Temple's inequality for a linear rotor in an axial field

(a) A linear rotor has H = L² + V with V = −cos²θ + 10 cos⁴θ, in units of its rotational constant. E₀ is its lowest energy with L_z = 1. Enclose E₀ from the mean and variance of H in simple states, with a proved bound on the next level.
(b) As in (a), with V = −6 cos²θ + 10 cos⁴θ.
(c) As in (a), with V = −16 cos²θ + 10 cos⁴θ.

Bounds are rounded outwards (lower ones down, upper ones up), ρ is rounded down, and energy variances are rounded up. Gaps and percentages come from the rounded numbers as printed.

(a) Writing ψ = f(θ) sin θ e^(iϕ) turns H into −∇² + V on f, where ∇²f = f″ + 3f′ cot θ, with weight sin³θ, and V gains the constant 2. With c = cos θ ∈ [−1, 1] and the constant 2 included, V = 10c⁴ − c² + 2.

Let E₁ be the next level in this sector. Without V, level n is n(n + 3). Since
  V − 79/40 = 10c⁴ − c² + 1/40 = 10(c² − 1/20)² ≥ 0
min–max gives E₁ ≥ 4 + 79/40 = 239/40.

If E₁ ≥ ρ, then (H − E₀)(H − ρ) ≥ 0, so a state of mean energy η < ρ and variance σ² gives Temple's bounds η − σ²/(ρ − η) ≤ E₀ ≤ η. Take ρ = 47/8.

For f = 1 − c²/2, (H − 3)f = −5c⁶ + 21c⁴/2 − 11c²/2. Averaging over the normalized measure, ⟨cⁿ⁺²⟩/⟨cⁿ⟩ = (n + 1)/(n + 5) and odd moments vanish, so ⟨c²⟩ = 1/5, ⟨c⁴⟩ = 3/35, ⟨c⁶⟩ = 1/21, ⟨c⁸⟩ = 1/33, ⟨c¹⁰⟩ = 3/143 and ⟨c¹²⟩ = 1/65. Then
  ‖f‖² = ⟨c⁴/4 − c² + 1⟩ = 3/140 − 1/5 + 1 = 23/28
  (f, (H − 3)f) = ⟨5c⁸/2 − 41c⁶/4 + 53c⁴/4 − 11c²/2⟩ = 5/66 − 41/84 + 159/140 − 11/10 = −29/77
  ‖(H − 3)f‖² = ⟨25c¹² − 105c¹⁰ + 661c⁸/4 − 231c⁶/2 + 121c⁴/4⟩ = 5/13 − 315/143 + 661/132 − 11/2 + 363/140 = 326/1155
so η = 3 + (−29/77)/(23/28) = 643/253 and σ² = (326/1155)/(23/28) − (116/253)² < 0.134. Thus E₀ ≥ 643/253 − 0.134/(47/8 − 643/253) > 2.501.

So 2.501 ≤ E₀ ≤ 2.542, a gap of 1.6% of the height above the bottom of the well (2.56). Numerically (uncertified) E₀ ≈ 2.5336. On the same scale the lower bound misses it by 1.3%, and the upper by 0.33%. Weinstein's η − σ, which is first order in σ, gives only E₀ ≥ 2.175 for this state.

(b) With c = cos θ ∈ [−1, 1] and the constant 2 included, V = 10c⁴ − 6c² + 2.

Without V, level n is n(n + 3). Since
  V − 11/10 = 10c⁴ − 6c² + 9/10 = 10(c² − 3/10)² ≥ 0
min–max gives E₁ ≥ 4 + 11/10 = 51/10.

Take ρ = 51/10.

For f = 1, (H − 2)f = 10c⁴ − 6c². Averaging over the normalized measure, ⟨cⁿ⁺²⟩/⟨cⁿ⟩ = (n + 1)/(n + 5) and odd moments vanish, so ⟨c²⟩ = 1/5, ⟨c⁴⟩ = 3/35, ⟨c⁶⟩ = 1/21 and ⟨c⁸⟩ = 1/33. Then
  (f, (H − 2)f) = ⟨10c⁴ − 6c²⟩ = 6/7 − 6/5 = −12/35
  ‖(H − 2)f‖² = ⟨100c⁸ − 120c⁶ + 36c⁴⟩ = 100/33 − 40/7 + 108/35 = 464/1155
so η = 2 − 12/35 = 58/35 and σ² = 464/1155 − (12/35)² < 0.285. Thus E₀ ≥ 58/35 − 0.285/(51/10 − 58/35) = 53119/33740 > 1.574.

So 1.574 ≤ E₀ ≤ 1.658, a gap of 3.3% of the height above the bottom of the well (2.55). Numerically (uncertified) E₀ ≈ 1.6465. On the same scale the lower bound misses it by 2.8%, and the upper by 0.45%. Weinstein's η − σ, which is first order in σ, gives only E₀ ≥ 1.123 for this state.

(c) With c = cos θ ∈ [−1, 1] and the constant 2 included, V = 10c⁴ − 16c² + 2.

Without V, level n is n(n + 3). Since
  V + 22/5 = 10c⁴ − 16c² + 32/5 = 10(c² − 4/5)² ≥ 0
min–max gives E₁ ≥ 4 − 22/5 = −2/5.

Take ρ = −2/5.

For f = 1 + 3c²/2, (H + 1)f = 15c⁶ − 14c⁴ + 7c²/2. Averaging over the normalized measure, ⟨cⁿ⁺²⟩/⟨cⁿ⟩ = (n + 1)/(n + 5) and odd moments vanish, so ⟨c²⟩ = 1/5, ⟨c⁴⟩ = 3/35, ⟨c⁶⟩ = 1/21, ⟨c⁸⟩ = 1/33, ⟨c¹⁰⟩ = 3/143 and ⟨c¹²⟩ = 1/65. Then
  ‖f‖² = ⟨9c⁴/4 + 3c² + 1⟩ = 27/140 + 3/5 + 1 = 251/140
  (f, (H + 1)f) = ⟨45c⁸/2 − 6c⁶ − 35c⁴/4 + 7c²/2⟩ = 15/22 − 2/7 − 3/4 + 7/10 = 533/1540
  ‖(H + 1)f‖² = ⟨225c¹² − 420c¹⁰ + 301c⁸ − 98c⁶ + 49c⁴/4⟩ = 45/13 − 1260/143 + 301/33 − 14/3 + 21/20 = 443/2860
so η = −1 + (533/1540)/(251/140) = −2228/2761 and σ² = (443/2860)/(251/140) − (533/2761)² < 0.0492. Thus E₀ ≥ −2228/2761 − 0.0492/(−2/5 + 2228/2761) > −0.9279.

So −0.9279 ≤ E₀ ≤ −0.8069, a gap of 2.2% of the height above the bottom of the well (5.59). Numerically (uncertified) E₀ ≈ −0.80962. On the same scale the lower bound misses it by 2.1%, and the upper by 0.049%. Weinstein's η − σ, which is first order in σ, gives only E₀ ≥ −1.0288 for this state.